A correlation in the Ising ferromagnet on a two-dimensional net with coordination 4 and 5

The infinite net has sites A, B, C and D in each cell (x,y). The bonds are A–B, A–B(−1,0), A–C, A–D(0,−1), B–C, B–C(1,0), B–D, C–D, C–D(−1,0) and their translates, where a bare letter means cell 0. Each site has a spin + or −, and δᵢⱼ is 1 for equal spins and 0 otherwise. The Boltzmann weight has a factor (3/2)^δᵢⱼ for each bond. Up to a shift of the energy's zero, that is H = −ΣJσᵢσⱼ with βJ = 0.203. Bound ⟨δᵢⱼ⟩ on sites B and D, averaged over the lattice's symmetries, in any periodic Gibbs state.

Bounds are rounded outwards (lower ones down, upper ones up), and the gaps between them come from the printed numbers.

Averaging over lattice symmetries and reversing all spins keeps a state Gibbs. In a Gibbs state any finite set of free sites has Boltzmann probabilities given its boundary (the Dobrushin–Lanford–Ruelle equations), but the boundary's distribution is unknown. So any quantity's average lies between its least and greatest conditional mean, and terms that average to zero by symmetry may be added to it first. The tables give these conditional means, with one boundary state for each distinct row of means, and in each ⟨X⟩ is the wanted average.

Let site 0 = B be free, with the boundary 1 = A, 2 = A(1,0), 3 = C, 4 = C(1,0), 5 = D. Take X = δ₀₅ and Y = (δ₁₃ + δ₂₄)/2. By symmetry ⟨X⟩ = ⟨Y⟩.
boundary | odds +:− | X | Y | X − (2/7)(X − Y) | X + (2/7)(X − Y)
+++++ | 243:32 | 243/275 | 1 | 0.917 | 1637/1925
++++− | 27:8 | 8/35 | 1 | 0.449 | 0.008
+++−+ | 27:8 | 27/35 | 1/2 | 0.694 | 0.849
+++−− | 3:2 | 2/5 | 1/2 | 3/7 | 0.371
++−−+ | 3:2 | 3/5 | 0 | 3/7 | 0.771
+−+−+ | 3:2 | 3/5 | 1 | 0.714 | 0.486
X − (2/7)(X − Y) is least at +++−− and ++−−+, so ⟨X⟩ ≥ 3/7. X + (2/7)(X − Y) is greatest at +++++, so ⟨X⟩ ≤ 1637/1925.

Let sites 0 = A and 1 = C be free, with the boundary 2 = B, 3 = B(−1,0), 4 = D(0,−1), 5 = D, 6 = D(−1,0). Take X = δ₀₁, Y = (δ₂₅ + δ₃₆)/2, V = (δ₀₂ + δ₀₃)/2 and W = (δ₁₅ + δ₁₆)/2. By symmetry ⟨X⟩ = ⟨Y⟩ and ⟨V⟩ = ⟨W⟩.
boundary | odds ++:+−:−+:−− | X | Y | V | W | X + (1/25)(X − Y) − (2/17)(V − W) | X + (9/46)(X − Y) − (1/18)(V − W)
+++++ | 2187:288:432:128 | 463/607 | 1 | 495/607 | 0.863 | 0.759 | 0.7190
++++− | 243:72:48:32 | 55/79 | 1/2 | 63/79 | 1/2 | 0.669 | 0.718
+++−− | 81:54:16:24 | 3/5 | 0 | 27/35 | 78/175 | 0.586 | 0.699
++−++ | 243:32:108:32 | 55/83 | 1 | 55/83 | 351/415 | 0.671 | 0.607
++−+− | 27:8:12:8 | 7/11 | 1/2 | 7/11 | 1/2 | 0.626 | 0.655
++−−− | 9:6:4:6 | 3/5 | 0 | 3/5 | 12/25 | 0.610 | 0.711
+−+++ | 27:8:12:8 | 7/11 | 1/2 | 1/2 | 39/55 | 0.666 | 0.675
+−++− | 9:6:4:6 | 3/5 | 1 | 1/2 | 1/2 | 73/125 | 0.522
+−+−+ | 9:6:4:6 | 3/5 | 0 | 1/2 | 1/2 | 0.624 | 0.717
+−+−− | 18:27:8:27 | 9/16 | 1/2 | 1/2 | 27/40 | 0.586 | 0.584
X + (1/25)(X − Y) − (2/17)(V − W) is least at +−++−, so ⟨X⟩ ≥ 73/125. X + (9/46)(X − Y) − (1/18)(V − W) is greatest at +++++, so ⟨X⟩ ≤ 0.7190.

Let sites 0 = B(−1,0), 1 = D(−1,0) and 2 = A be free, with the boundary 3 = A(−1,0), 4 = C(−1,0), 5 = C, 6 = A(−1,1), 7 = B, 8 = D(0,−1). Take X = δ₀₁, Y = δ₀₂, V = (δ₀₃ + δ₁₄ + δ₁₅ + δ₂₇)/4 and W = δ₂₇. By symmetry ⟨Y⟩ = ⟨V⟩ and ⟨Y⟩ = ⟨W⟩.
boundary | X | Y | V | W | X + (3/7)(Y − V) − (1/9)(Y − W) | X + (5/6)(Y − V) − (1/8)(Y − W)
++++++ | 721/961 | 721/961 | 0.81888 | 0.81210 | 0.728 | 0.70081
+++++− | 683/923 | 607/923 | 0.774 | 607/923 | 0.690 | 0.643
++++−+ | 683/923 | 607/923 | 0.695 | 316/923 | 0.689 | 0.669
++++−− | 479/659 | 0.539 | 0.736 | 0.539 | 0.642 | 0.563
+++−++ | 607/923 | 683/923 | 0.736 | 747/923 | 0.667 | 0.670
+++−+− | 83/127 | 83/127 | 438/635 | 83/127 | 0.638 | 0.623
+++−−+ | 83/127 | 83/127 | 0.613 | 44/127 | 0.637 | 0.649
+++−−− | 59/91 | 99/182 | 0.653 | 99/182 | 0.6016 | 0.557
++−+++ | 33/53 | 33/53 | 0.565 | 33/53 | 0.647 | 0.671
++−++− | 8/13 | 15/26 | 263/520 | 11/26 | 0.629 | 0.655
++−+−+ | 8/13 | 15/26 | 283/520 | 15/26 | 0.629 | 0.643
++−+−− | 109/179 | 96/179 | 0.580 | 135/179 | 0.614 | 0.600
++−−++ | 15/26 | 8/13 | 36/65 | 8/13 | 0.603 | 0.628
++−−+− | 45/77 | 45/77 | 0.494 | 32/77 | 0.604 | 0.639
++−−−+ | 45/77 | 45/77 | 59/110 | 45/77 | 0.605 | 0.624
++−−−− | 315/533 | 297/533 | 0.572 | 405/533 | 0.607 | 0.604
+−++++ | 237/377 | 249/377 | 0.614 | 297/377 | 0.663 | 0.683
+−++−+ | 33/53 | 33/53 | 267/530 | 20/53 | 0.646 | 0.691
+−+−++ | 105/184 | 59/92 | 0.6038 | 18/23 | 0.602 | 0.620
+−+−−+ | 15/26 | 8/13 | 129/260 | 5/13 | 0.602 | 0.647
+−−+++ | 8/13 | 15/26 | 287/520 | 15/26 | 0.626 | 0.636
+−−++− | 33/53 | 33/53 | 263/530 | 20/53 | 0.650 | 0.697
+−−+−+ | 33/53 | 33/53 | 0.5575 | 33/53 | 0.651 | 0.677
+−−+−− | 237/377 | 249/377 | 0.594 | 297/377 | 0.671 | 0.700
+−−−++ | 59/92 | 105/184 | 0.626 | 105/184 | 0.618 | 0.595
+−−−+− | 249/377 | 237/377 | 0.569 | 140/377 | 0.657 | 0.678
+−−−−+ | 249/377 | 237/377 | 0.634 | 237/377 | 0.658 | 0.656
+−−−−− | 0.676 | 0.676 | 0.669 | 0.792 | 0.692 | 0.696
X + (3/7)(Y − V) − (1/9)(Y − W) is least at +++−−−, so ⟨X⟩ ≥ 0.6016. X + (5/6)(Y − V) − (1/8)(Y − W) is greatest at ++++++, so ⟨X⟩ ≤ 0.7009.

Using every such identity gives a linear program for the boundary states' probabilities. Each row below adds one set of free sites, which replaces any that it contains. Gaps are relative to |⟨δᵢⱼ⟩ − 1/2|, the distance from random states, which is 0.148 at the last row's midpoint.
region added | unknowns | ⟨δᵢⱼ⟩ ≥ | ⟨δᵢⱼ⟩ ≤ | gap | time
each single site | 16 | 0.506 | 0.762 | 173% | 0.03 s
A, C | 10 | 0.584 | 0.719 | 91% | 0.01 s
D(0,−1), A | 24 | 0.586 | 0.717 | 89% | 0.02 s
B, C | 44 | 0.607 | 0.691 | 57% | 0.04 s
B(−1,0), A, C | 46 | 0.609 | 0.691 | 55% | 0.03 s
B(−1,0), D(−1,0), A | 78 | 0.621 | 0.679 | 39% | 0.07 s
B(−1,0), D(−1,0), A, C | 34 | 0.621 | 0.679 | 39% | 0.02 s
A, B, C, A(1,0), C(1,0) | 70 | 0.633 | 0.666 | 22% | 0.06 s
A, B, C, D, A(1,0), C(1,0) | 50 | 0.635 | 0.662 | 18% | 0.05 s
B(−1,0), D(−1,0), A, B, C, A(1,0), C(1,0) | 178 | 0.639 | 0.656 | 11% | 0.5 s

In row 9, the range is [0.627, 0.690] from one region and its own symmetries alone, the same with identities between single sites and [0.635, 0.662] with those between pairs. The largest shifts, in total variation, that each neighbour alone can cause in a site's distribution sum to as much as 5×1/5 = 1.00, so Dobrushin's criterion does not apply. With the weight (3/2)^(δᵢⱼ) changed to w^(δᵢⱼ), row 9 gives [0.537, 0.539] at w = 8/7, [0.567, 0.571] at w = 5/4, [0.736, 0.857] at w = 2 and [0.828, 0.980] at w = 3.